Density-matrix conditions for o-divinylbenzene in the Hubbard model

The molecule is C₁₀H₁₀, with the SMILES C=Cc1ccccc1C=C. Its 10 carbons, numbered in that order, have one π orbital each, and the 10 bonds are 1–2–…–10 and 3–8. The Hamiltonian is H = −t Σ hᵢⱼ + U Σ nᵢ↑nᵢ↓, where hᵢⱼ = Σσ (c†ᵢσ cⱼσ + h.c.) hops along a bond. Here t = 1 and U = 4, so energies are in units of t.

We bound E₀, the lowest energy of this finite lattice model with 10 π electrons and any spin, by minimizing ⟨H⟩ under conditions that every two-electron density matrix obeys. The dual solutions are verified in interval arithmetic.

Bounds are rounded outwards (lower ones down, upper ones up, after a tiny safety margin that can shift even round values). Gaps, gains and their percentages come from the printed numbers.

The Hückel levels are ±2.247, ±1.414 (twice), ±0.802 and ±0.555, so 10 free electrons close a shell below a gap of 1.110. The best determinant found, which breaks spin symmetry with |n↑ − n↓| up to 0.87, gives E₀ ≤ −4.659 and a Lanczos vector of spin 0 over 63,504 determinants gives E₀ ≤ −5.902, a correlation energy of 1.243.

Averaged over spin rotations and the symmetry (1↔10, 2↔9, 3↔8, 4↔7, 5↔6), the one- and two-electron density matrices have 1355 distinct entries, which fix ⟨H⟩ and are tied by ⟨Σnᵢ⟩ = 10 and ⟨c†c(Σnᵢ − 10)⟩ = 0. Condition D asks for ⟨A†A⟩ ≥ 0 for every combination A of products cc, which gives blocks of 55 singlet and 45 triplet pairs. Alone, it lets all 45 electron pairs take the ground state of two electrons with the one-body terms divided by 9. That energy is at least −0.4464 for a singlet and −0.4068 for a triplet, so E₀ ≥ 45×(−0.4464) = −20.0880. This puts 8.47 electrons in one orbital.

Q does the same for c†c†, and G for c†c less a constant, with 100 charge and 100 spin operators. T1 and T2 ask for ⟨A†A + AA†⟩ ≥ 0 with A made of ccc or of c†cc, in which three-electron terms cancel. Here their terms lie on at most two atoms or on one of the 12 connected triples. Symmetry splits the blocks further.

conditions | largest block | seconds | E₀ ≥ | gap/correlation energy
DQ | 30 | 3.0 | −8.738 | 228%
DG | 50 | 8.5 | −6.333 | 35%
DQG | 50 | 9.1 | −6.270 | 30%
DQG + T1 | 57 | 12 | −6.146 | 20%
DQG + T2 terms within a bond | 50 | 9.1 | −6.270 | 30%
DQG + T2 terms on any two atoms | 140 | 15 | −6.081 | 14%
DQG + T1 + T2 | 176 | 25 | −6.013 | 8.9%

The optima found violate the missing conditions by these lowest eigenvalues, for A with a unit vector of coefficients over distinct products of spin orbitals.

optimum | Q (singlet, triplet) | G (charge, spin) | T1 (spin ½, 3/2) | T2 (spin ½, 3/2)
D | −3.6, −3.6 | −8.6, −34 | −3.2, −2.5 | −18, −18
DQ | imposed | −0.74, −0.74 | −0.14, −0.072 | −0.74, −0.62
DG | −0.062, −0.016 | imposed | −0.033, −0.0076 | −0.043, −0.028
DQG | imposed | imposed | −0.015, −0.0057 | −0.029, −0.027
DQG + T1 | imposed | imposed | imposed | −0.024, −0.032

A most violated T2 operator at the DQG optimum has 26%, 68% and 6% of its weight on one, two and three atoms. Of the 0.257 that T1 and T2 gain together, T1 alone brings 48% and T2 within bonds 0%. Taking one block out of DQG lowers its unrounded bound by 0.313 for G's spin block, 0.174 for G's charge block, 0.050 for D's singlets and 0.050 for Q's singlets, and by under 0.001 for D's triplets or Q's triplets. Some of the uncertified optimal moments compare with the symmetry-averaged trial state's as follows.

moment | DQ | DQG | all five | trial state
⟨n₁↑n₁↓⟩ | 0.051 | 0.070 | 0.073 | 0.075
⟨n₂↑n₂↓⟩ | 0.051 | 0.094 | 0.098 | 0.098
⟨n₃↑n₃↓⟩ | 0.060 | 0.108 | 0.123 | 0.128
⟨n₄↑n₄↓⟩ | 0.059 | 0.098 | 0.106 | 0.111
⟨n₅↑n₅↓⟩ | 0.059 | 0.100 | 0.107 | 0.111
⟨h₁₂⟩ | 1.591 | 1.267 | 1.295 | 1.334
⟨h₂₃⟩ | 0.611 | 0.762 | 0.708 | 0.646
⟨h₃₄⟩ | 1.077 | 0.971 | 0.996 | 1.005
⟨h₃₈⟩ | 1.003 | 0.893 | 0.934 | 0.953
⟨h₄₅⟩ | 1.153 | 1.060 | 1.054 | 1.063
⟨S₁·S₂⟩ | −1.363 | −0.533 | −0.536 | −0.561
⟨S₂·S₃⟩ | −0.251 | −0.202 | −0.166 | −0.128
⟨S₃·S₄⟩ | −0.657 | −0.289 | −0.293 | −0.290
⟨S₃·S₈⟩ | −0.572 | −0.233 | −0.249 | −0.253
natural occupation 4 | 1.853 | 1.678 | 1.665 | 1.690
natural occupation 5 | 1.853 | 1.587 | 1.596 | 1.636
natural occupation 6 | 0.147 | 0.413 | 0.404 | 0.364
natural occupation 7 | 0.147 | 0.322 | 0.333 | 0.310

As U varies, the first three rungs give these lower bounds.

U | best determinant | trial spin | E₀ ≤ | DQ | DG | DQG | last gap/correlation energy
−4 | −24.659 | 0 | −25.902 | −180.001 | −26.340 | −26.270 | 30%
1 | −10.364 | 0 | −10.560 | −11.170 | −10.600 | −10.592 | 16%
2 | −7.868 | 0 | −8.644 | −10.130 | −8.796 | −8.766 | 16%
4 | −4.659 | 0 | −5.902 | −8.738 | −6.333 | −6.270 | 30%
8 | −2.454 | 0 | −3.333 | −7.062 | −3.916 | −3.864 | 60%
16 | −1.244 | 0 | −1.731 | −5.286 | −2.179 | −2.154 | 87%